The spatial extent of GeF from energy bounds alone

GeF has a bond of 1.77 Å, with z pointing from Ge to F. Ĥ is the Coulomb Hamiltonian of 11 electrons (30 more are frozen) in 8 orbitals: 7σ² 8σ² 4π⁴ 9σ² 5π¹ of Hartree–Fock (ROHF) in cc-pVTZ, and the 2 virtual combinations closest to the STO-3G space. Its rounded integrals define a finite-basis problem, not the continuum one. Energies are in mEh, with totals counted from E(ROHF) = −2174.885 Eh. The spin-averaged Fock levels are 7σ −1521 (85% on F), 8σ −703 (67% on F), 4π −618/−611, 9σ −478 (79% on Ge), 5π −105/85 and 10σ 306 (81% on Ge). Percentages are uncertified weights of orbitals on atoms and, below, of vectors in excitations i → a of the ROHF determinant (only the largest are listed).

ψ is the lowest of 252 ²B₁ states (in C₂v), and A is the spatial extent, Σr² over the 11 active electrons, about the centre of nuclear charge (in a₀²). Operators are projected on these states. Enclose ⟨A⟩ in ψ from the concavity of the lowest energy of Ĥ + λA, using a sharp floor under the second level and these trial states, found anew at each λ in fixed orbitals: configuration interaction truncated by excitation rank. Bounds are rounded outwards. Widths are taken from the printed bounds; other table entries, intermediate steps and diagnostics use unrounded values.

As exceptions, the worked example's bounds on ⟨A⟩, its δ, each λ* and ratios quoted in the text come from the printed numbers. The Ritz bound U is rounded up, and Temple's L down.

Shell by shell, ROHF gives 2×7.155 (7σ) + 2×7.582 (8σ) + 4×8.258 (4π) + 2×8.254 (9σ) + 10.272 (5π) ≈ 89.29. A's spectrum lies between A₋ = 72.9 and A₊ = 99.7. With ψ as a trial state, the lowest ²B₁ level of Ĥ + λ(A − 89.3) obeys E₀(λ) ≤ E₀(0) + λ(⟨A⟩ − 89.3). So ⟨A⟩ is enclosed by a Ritz bound U ≥ E₀(0) and Temple's L = E − σ²/(β − E) ≤ E₀(±λ), where E and σ are a trial state's mean energy and spread. β is the second level (at λ = 0, 88% 4π → 5π) rounded down, and is proved by an untimed Cholesky factorization after lifting the lowest state. λ is in mEh per a₀².

CISD (57 functions) has U = −29.6. At λ = 20, L = −39.57 − 61.115²/(261 + 39.57) ≈ −52.0, so ⟨A⟩ ≥ 89.3 + (−52.0 + 29.6)/20 ≈ 88.1. At λ = −20, L = −30.04 − 57.986²/(277 + 30.04) ≈ −41.0, so ⟨A⟩ ≤ 89.3 + (−29.6 + 41.0)/20 ≈ 89.9.
λ | E | σ | β | L | ⟨A⟩
−100 | −110.6 | 61.9 | 46 | −135.1 | ≤ 90.4
−50 | −47.2 | 59.3 | 207 | −61.1 | ≤ 90.0
−20 | −30.0 | 58.0 | 277 | −41.0 | ≤ 89.9
−10 | −28.6 | 58.0 | 294 | −39.1 | ≤ 90.3
−5 | −28.8 | 58.2 | 300 | −39.2 | ≤ 91.3
0 | −29.6 | 58.5 | 302 | −40.0 | –
5 | −31.1 | 58.9 | 296 | −41.8 | ≥ 86.8
10 | −33.2 | 59.5 | 286 | −44.4 | ≥ 87.8
20 | −39.6 | 61.1 | 261 | −52.0 | ≥ 88.1
50 | −76.5 | 69.7 | 88 | −106.1 | ≥ 87.7
100 | −204.9 | 92.9 | −213 | none | –

Summed over excited states, the uncertified curvature −E₀″(0) is χ = 2×0.382²/376 (85% 4π → 5π) + 2×0.480²/453 (83% 9σ → 10σ) + 2×0.927²/546 (65% 9σ → 10σ) + 2×2.26²/656 (66% 8σ → 10σ) + … ≈ 0.0263. If the uncertainty δ = U − L(0) = 10.4 and χ stayed constant, ±λ would give a width of 2δ/λ + χλ, which is least, 1.5, at λ* = √(20.8/0.0263) ≈ 28. Of the actual 1.8, rounding aside, about 60% comes from the errors of L, 31% from curvature and the rest from the error of U.

For each trial space, trying round λ in a range set by λ*, the excitation gap and A's spread, and with the width in units of 0.224, the distance from ROHF's 89.286 to the uncertified true 89.062:
trial | dimension | ms each | δ | λ* | best λ tried | lower | upper | width
ROHF | 1 | <0.1 | 120 | 96 | 20, −50 | 81 | 96 | 67
CIS | 10 | 0.3 | 120 | 96 | 20, −100 | 81 | 92 | 49
CISD | 57 | 0.5 | 10 | 28 | ±20 | 88.1 | 89.9 | 8.0
CISDT | 152 | 2 | 1.8 | 12 | ±10 | 88.72 | 89.37 | 2.9
CISDTQ | 234 | 4 | 0.033 | 1.6 | ±2 | 89.018 | 89.105 | 0.39

From CISD to CISDTQ, δ shrinks 300-fold and the width 21-fold. The ROHF value, 89.2864, is first excluded by CISDTQ, and that proves that correlation in this space lowers ⟨A⟩ by 0.181 to 0.269 a₀². Of the uncertified shift, −0.224, changes of occupation (chiefly 8σ −0.013, 4π −0.012, 9σ −0.038, 5π +0.042 and 10σ +0.023) supply −0.104. The other −0.120 is off-diagonal, A_pq times the density matrix, with its largest terms from 8σ–10σ (2×1.80×(−0.0287) ≈ −0.10), 4π–5π (2×0.395×(−0.0484) ≈ −0.038) and 7σ–8σ (2×2.84×0.00343 ≈ 0.019).

Varying Ge–F, with new orbitals but λ kept near its best value above, CISDTQ gives:
Ge–F | ROHF value | β − U | δ | λ | lower | upper
1.77 Å | 89.29 | 333 | 0.033 | ±2 | 89.018 | 89.105
2.10 Å | 111.47 | 245 | 0.060 | ±1 | 110.89 | 111.08
2.40 Å | 134.72 | 188 | 0.071 | ±1 | 133.78 | 134.06
2.80 Å | 171.02 | 144 | 0.051 | ±1 | 169.57 | 170.02

So ⟨A⟩ rises at each step from 1.77 Å to 2.80 Å.